Moment hierarchy for the spin-1/2 Heisenberg model on a six-coordinated tetragonal net, J = (1, 0.6, −0.5)

Spins 1/2 sit on an infinite six-coordinated tetragonal net. Its 3D cell has four sites (A1 to A4), and A4(0,0,2) is A4 shifted by (0,0,2) cells. Each cell's twelve bonds form three symmetry classes:
class 1, J₁ = 1: A1–A2, A1–A4(0,0,2), A2–A3(0,0,−2), A3–A4(0,0,−1) (making chains)
class 2, J₂ = 0.6: A1–A3(1,0,0), A1–A3(1,0,1), A2–A4(0,1,0), A2–A4(0,1,−1) (making chains)
class 3, J₃ = −0.5: A1–A2(0,0,2), A1–A4, A2–A3, A3–A4(0,0,1) (making chains)
H = Σ J Sᵢ·Sⱼ counts each bond once, with ħ = 1. Bound the ground-state energy per site, e.

Bounds and proved ranges are rounded outwards (lower ends down, upper ends up), and a tiny safety margin can shift even round values. Gaps and percentages come from the printed numbers.

Let c₁, c₂, c₃ be the means of ⟨S·S⟩ over each class. Then e = c₁ + 0.6 c₂ − 0.5 c₃. Adding angular momenta shows −c₃ ≥ −1/4 on a bond, 2c₁ + c₂ ≥ −5/4 on a three-arm star (A1, A2, A3(1,0,0), A4(0,0,2)) and 2c₁ + 2c₂ ≥ −3/2 on a four-arm star (A1, A2, A3(1,0,0), A3(1,0,1), A4(0,0,2)). Multiplying by 0.5, 0.4 and 0.1 and summing gives e ≥ −0.7750.

Any state bounds e from above. These repeat a unit along the given cell vectors, perhaps with commuting or disjoint gates on top, so that interval arithmetic can evaluate them on the infinite lattice.
optimized unit | repeated by | e ≤
20 unentangled spins | (1,0,0) (0,1,0) (0,0,5) | −0.4724
20 spins with 60 commuting gates exp(−iθSᶻSᶻ), one a bond, in local axes | (1,0,0) (0,1,0) (0,0,5) | −0.5724
one 12-site and one 8-site cluster | (1,0,0) (0,1,0) (0,0,5) | −0.5408
one 12-site and one 8-site cluster joined by five 4-site gates | (1,0,0) (0,1,0) (0,0,5) | −0.5714

The matrix ⟨P†Q⟩ over any list of operators is positive semidefinite in every state. A ground state averaged over symmetries keeps its energy, so entries can be equated under translations and 8 point operations, and many vanish or coincide by spin symmetries and time reversal. Optimizing over the remaining entries, or moments, is a semidefinite program, whose dual certificate is verified in interval arithmetic. The list is centred on A1, with 1 included, and reach is the sum of an operator's sites' distances from the centre, in bonds. For example, with A1, A2, A3(1,0,0) as sites 0 to 2, the matrix's real part, summed over components, includes
P \ Q | S₀ | S₁ | S₂ | iS₀×S₁ | iS₀×S₂
S₀ | 3/4 | c₁ | c₂ | −c₁ | −c₂
S₁ | c₁ | 3/4 | ⟨S₁·S₂⟩ | c₁ | 0
S₂ | c₂ | ⟨S₁·S₂⟩ | 3/4 | 0 | c₂
iS₀×S₁ | −c₁ | c₁ | 0 | 3/8 − (1/2)c₁ | (1/2)⟨S₁·S₂⟩
iS₀×S₂ | −c₂ | 0 | c₂ | (1/2)⟨S₁·S₂⟩ | 3/8 − (1/2)c₂

rung | operators added (how many) | moments | e ≥ | relative gap to −0.5724 | uncertified c₁, c₂, c₃ | seconds
1 | Sᵢ to reach 1 (7) | 12 | −1.5751 | 175% | −0.750, −0.750, 0.750 | <0.1
2 | Sᵢ to reach 2 (33) | 72 | −1.4179 | 148% | −0.750, −0.602, 0.614 | <0.1
3 | Sᵢ·Sⱼ on bonds to reach 3 (36) | 264 | −0.8623 | 51% | −0.514, −0.405, 0.210 | <0.1
4 | Sᵢ×Sⱼ on bonds to reach 1 (6) | 264 | −0.6668 | 16% | −0.412, −0.268, 0.188 | <0.1
5 | rank-2 SᵢSⱼ on bonds to reach 1 (6) | 264 | −0.6668 | 16% | −0.412, −0.268, 0.188 | <0.1
6 | products of spins two steps apart to reach 2 (123) | 1223 | −0.6483 | 13% | −0.410, −0.254, 0.172 | 0.9
7 | three-spin products to reach 2 (60) | 1223 | −0.6454 | 13% | −0.409, −0.253, 0.170 | 1
8 | Sᵢ to reach 3 (97); Sᵢ×Sⱼ on bonds to reach 3 (36); rank-2 SᵢSⱼ on bonds to reach 3 (36) | 3052 | −0.6177 | 7.9% | −0.393, −0.237, 0.165 | 11
Rank 2 is the symmetric traceless part of the tensor product, and pairs two steps apart get all three products. Three-spin products live on connected triples, as Sᵢ(Sⱼ·Sₖ) and Sᵢ·(Sⱼ×Sₖ). The levels of a two-arm star require 2c₁ ≥ −1, but rungs 1, 2 and 3 have −1.500, −1.500 and −1.028. Rung 4 has −0.824.

Starting from rung 7's −0.6454, each group of operators is either dropped or extended by one shell, and the extensions' gains were used to choose rung 8:
operators | e ≥ if dropped | next reach (how many) | moments | e ≥ if extended
Sᵢ | −0.6471 | 3 (97) | 2490 | −0.6266
Sᵢ·Sⱼ on bonds | −0.6456 | not run | – | –
Sᵢ×Sⱼ on bonds | −0.6454 | 3 (36) | 2262 | −0.6309
rank-2 SᵢSⱼ on bonds | −0.6454 | 3 (36) | 2262 | −0.6454
products of spins two steps apart | −0.6611 | not run | – | –
three-spin products | −0.6483 | 3 (180) | 2262 | −0.6314
Dropping products of spins two steps apart costs most, 0.0157 or 22% of that rung's gap. Of the extensions that were run, that of Sᵢ gains most, 0.0188 or 26% of that rung's gap. Adding Sᵢ·Sⱼ on bonds gained 0.5556 at first, but only 0.0002 of that is lost by dropping them now.

Rung 8 raises the −0.7750 worked out above to −0.6177, with a separate certificate that isn't printed. So −0.6177 ≤ e ≤ −0.5724, which is 0.1000 to 0.1453 below the unentangled state's −0.4724. Diagonalizing 20 sites with periods (1,0,0) (0,1,0) (0,0,5) gives an uncertified −0.6502, which the lower bound rules out for the infinite lattice. Minimizing and maximizing a mean under rung 7 and e ≤ −0.5724 bounds it too.
symmetry-averaged mean | rung 8, uncertified | best trial state | proved range
c₁ | −0.393 | −0.362 | −0.476 to −0.259
c₂ | −0.237 | −0.218 | −0.398 to −0.058
c₃ | 0.165 | 0.159 | −0.020 to 0.236
S·S on A1–A1(0,0,1) (2 steps) | 0.064 | not run | −0.172 to 0.210
S·S on A1–A3 (2 steps) | −0.171 | not run | −0.346 to 0.078
S·S on A1–A2(0,0,1) (3 steps) | −0.061 | not run | −0.308 to 0.232
S·S on A1–A4(0,0,−1) (3 steps) | 0.160 | not run | not run
S·S on A1–A1(0,0,3) (4 steps) | −0.175 | not run | not run

At other values of J₃, rung 7 and a state with commuting gates, its repeating unit and angles chosen afresh for each row, give these bounds, beside the rung's uncertified means:
J₃ | e ≥ | e ≤ | relative gap | c₁ | c₂ | c₃ | S·S on A1–A1(0,0,1)
−1.1 | −0.7566 | −0.6729 | 12% | −0.39 | −0.25 | 0.20 | 0.05
−0.9 | −0.7178 | −0.6384 | 12% | −0.40 | −0.25 | 0.19 | 0.06
−0.7 | −0.6805 | −0.6048 | 13% | −0.40 | −0.25 | 0.18 | 0.07
−0.3 | −0.6129 | −0.5413 | 13% | −0.41 | −0.25 | 0.15 | 0.08
−0.1 | −0.5856 | −0.5117 | 14% | −0.42 | −0.26 | 0.10 | 0.10
0.3 | −0.6326 | −0.5833 | 8.5% | −0.40 | −0.28 | −0.22 | 0.20